Delsarte–Yudin bounds for 18 pure states on ℂP⁴ with the Riesz repulsion 1/r²

N = 18 pure states of a system with 5 levels act as classical particles. Unit vectors x and y have the distance r = √(1 − |⟨x,y⟩|²). The energy E sums 1/r² over all 153 pairs, and E₀ is its minimum.

Bounds are rounded outwards (lower ones down, upper ones up) after allowing for numerical error, which can move even a round value. Gaps come from the printed bounds.

With t = |⟨x,y⟩|², a pair has f(t) = 1/(1 − t). The zonal polynomials of ℂP⁴ are P₁ = (5t − 1)/4, P₂ = (21t² − 12t + 1)/10, P₃ = (84t³ − 84t² + 21t − 1)/20, P₄ = (330t⁴ − 480t³ + 216t² − 32t + 1)/35, … By the addition theorem, each structure factor S_k = 1 + (1/9) Σ_pairs P_k(t) is a sum of squares. For h = Σ c_k P_k,
E = 162 c₀ − 9 h(1) + Σ_pairs (f − h) + 9 Σ_(k≥1) c_k S_k,
so E₀ ≥ 162 c₀ − 9 h(1) if h ≤ f and c₁, c₂, … ≥ 0.

Where should h touch f? The uniform moments are ⟨t^j⟩ = 1/5, 1/15, … If S₁ to S_m vanished, a particle's 17 partners would have Σ t^j = 18⟨t^j⟩ − 1 = 13/5, 1/5, … up to j = m. Rule m, the Gauss or Radau quadrature for these sums, puts w partners at each root t of a polynomial. As f's derivatives are nonnegative, its Hermite interpolant there is an h ≤ f. Each has c_k ≥ 0, and proves E₀ ≥ 9 Σ w f. The last column is the rule's own 1 + Σ w P_(m+1)(t), which no real configuration can make negative. All entries are calculated from the unrounded t and w.
m | polynomial | t (w) | f(t) | lower bound | S_(m+1)
1 | 85t − 13 | 0.153 (17) | 1.181 | 180.6249 | 0.42
At m = 2 the rule needs w = −17 at t = 0. Rule 1 has S₃ = 1.5, S₄ = 0.82, S₅ = 1.0, S₆ = 1.1, S₇ = 0.94, and nothing negative up to k = 12, so by duality those degrees add nothing.

The tangent at t = 0.15 is, to 6 decimals,
h = 1.176471 + 1.384083(t − 0.15)
= 0.968858 + 1.384083t
= 1.245675 + 1.107266 P₁.
Here f − h = (t − 0.15)² f⁽²⁾(ξ)/2 ≥ 0, h(1) = 2.352941 and E₀ ≥ 180.622.

The best of 1000 numerical descents has, numerically, 18 inequivalent sites, with t from 0.119 to 0.180. Its verified energy gives 180.6249 ≤ E₀ ≤ 180.6812. Random positions average 204.00, so the correlation energy (the amount that the upper bound saves) is 23.32. Relative to the correlation energy, the gap is 0.24% at degree 1.

Of the remaining gap of 0.0563, Σ (f − h) supplies 91.2% (all shares are uncertified, and from unrounded values). Here the trial's pairs are assigned to the relaxed optimum's nearest shell in t:
r | partners, relaxed | partners, trial | share of gap
0.920 | 17.0 | 17 | 91.2%
The S_k supply 8.8%. Forbidding P_k at degree 1 adds the last column to the relative gap. A 0 means zero within the solvers' tolerance.
k | c_k | relaxed S_k | trial S_k | share of gap | loss
1 | 1.11 | 0 | 0.00049 | 8.8% | 118%

No slack term can exceed the gap, so a ground state has every r ≥ 0.82 (by interval bounds on the last f − h; the trial's least is 0.905) and S₁ ≤ 0.0563/(9c₁) ≤ 0.0057.